Rydberg blockade on a 7×7 array, at detuning Δ = 2

49 atoms sit on a square grid of spacing 1:
  1  2  3  4  5  6  7
  8  9 10 11 12 13 14
 15 16 17 18 19 20 21
 22 23 24 25 26 27 28
 29 30 31 32 33 34 35
 36 37 38 39 40 41 42
 43 44 45 46 47 48 49
A radius of 1.2 blockades 84 pairs. No such pair may be doubly excited. In units of half the Rabi frequency, H = −Σ σˣᵢ − Δk on the allowed configurations, where k counts excited atoms and Δ = 2. Bound the lowest energy E₀.

Bounds, including those on Hψ/ψ, ⟨k⟩ and the cliques' levels, are rounded outwards (lower ones down, upper ones up). Widths come from the printed bounds.

Keeping the blockade only inside the cliques {1,8}, {2,3}, {4,5}, {6,13}, {7,14}, {9,16}, {10,17}, {11,12}, {15,22}, {18,19}, {20,21}, {23,30}, {24,31}, {25,32}, {26,27}, {28,35}, {29,36}, {33,34}, {37,38}, {39,40}, {41,42}, {43,44}, {45}, {46,47}, {48,49} enlarges the space, which can only lower the energy. Each clique is then a superatom whose drive grows as √size, with lowest level −(2 + √(4 + 4×2))/2 > −2.733 and −(2 + √(4 + 4×1))/2 > −2.415, so E₀ ≥ −24×2.733 − 2.415 = −68.007. Keeping it inside the larger parts {1…24} and {25…49}, with 40,447 and 60,738 states, certified diagonalization gives E₀ ≥ −29.000 − 31.398 = −60.398.

Off-diagonal elements are ≤ 0, so E₀ ≥ min Hψ/ψ for any ψ > 0 (Barta). The N(k) configurations with k excitations leave at most F(k) atoms free to be excited. Take ψ = 1.39ᵏ. Then Hψ/ψ (last column) is lowest for an excited set that leaves the most free:
k | N | F | −k/1.39 − 2k − 1.39F ≥
0 | 1 | 49 | −68.11
1 | 49 | 46 | −66.66
2 | 1092 | 43 | −65.21
3 | 14,690 | 41 | −65.15
4 | 133,544 | 39 | −65.09
5 | 870,589 | 36 | −63.64
6 | 4,216,498 | 34 | −63.58
7 | 15,516,804 | 32 | −63.52
8 | 44,031,035 | 30 | −63.46
9 | 97,284,860 | 28 | −63.4
10 | 168,434,824 | 26 | −63.34
11 | 229,465,420 | 24 | −63.28
12 | 246,654,832 | 22 | −63.22
13 | 209,621,800 | 20 | −63.16
14 | 141,138,510 | 18 | −63.1
15 | 75,497,964 | 16 | −63.04
16 | 32,229,088 | 15 | −64.37
17 | 11,059,218 | 13 | −64.31
18 | 3,084,524 | 11 | −64.24
19 | 710,124 | 9 | −64.18
20 | 137,368 | 7 | −64.12
21 | 22,611 | 6 | −65.45
22 | 3134 | 4 | −65.39
23 | 344 | 2 | −65.33
24 | 26 | 1 | −66.66
25 | 1 | 0 | −67.99
So this ψ gives E₀ ≥ −68.11. From above, ψ = 3.4ᵏ weights the rows by N×11.56ᵏ, mostly k = 18 (1.1%), k = 19 (2.9%), k = 20 (6.5%), k = 21 (12.4%), k = 22 (19.8%), k = 23 (25.1%), k = 24 (22.0%) and k = 25 (9.8%). The unrounded weights give ⟨k⟩ ≥ 22.5757, so E₀ ≤ −(2 + 2/3.4)⟨k⟩ ≤ −58.43.

Now let ψ be any function of k. Barta gives E₀ ≥ −64.46 if every ratio r(k) = ψ(k+1)/ψ(k) has F(k)r(k) ≤ 64.46 − 2k − k/r(k−1). Rounding each down:
  r(0) = 64.46/49 → 1.3155
  r(1) = (64.46 − 2 − 1/1.3155)/46 → 1.3413
  r(2) = (64.46 − 4 − 2/1.3413)/43 → 1.3713
  r(3) = (64.46 − 6 − 3/1.3713)/41 → 1.3724
  then 1.3729, 1.4116, 1.4179, 1.4225, 1.4278, 1.4341, 1.4418, 1.4512, 1.4632, 1.4787, 1.4995, 1.5285, 1.4661, 1.4511, 1.4596, 1.4936, 1.5813, 1.5299, 1.5199, 1.6637, 2.0343
and finally 64.46 − 50 − 25/2.0343 ≈ 2.2 ≥ 0. This is a tridiagonal eigenproblem with squared off-diagonals (k+1)F(k) = 49, 92, 129, 164, 195, 216, 238, 256, 270, 280, 286, 288, 286, 280, 270, 256, 255, 234, 209, 180, 147, 132, 92, 48, 25. Rayleigh's upper bound replaces F(k) by its mean (k+1)N(k+1)/N(k), giving 49, 89.1, 121, 145, 163, 174, 180, 182, 179, 173, 165, 155, 144, 132, 120, 109, 99.2, 90.4, 83.1, 77.4, 72.6, 67.1, 58.1, 43.5, 24.0.

Barta's and Rayleigh's bounds, each optimized separately, with parameters counted after symmetry and widths relative to the 8.5 that driving provably gains below −50:
  ψ(k), from the two tridiagonal eigenvalues (25 parameters, 0.2 s): [−64.46, −58.50], 70%
The larger parts do better from below, and narrow that to [−60.398, −58.50], 22%.

Elsewhere ψ(k) gives [−10.66, −10.05] at Δ = −4, [−32.57, −25.56] at Δ = 0 and [−501.25, −501.19] at Δ = 20. For large Δ the ends approach −25Δ − 25/Δ and −25Δ − 24.0/Δ.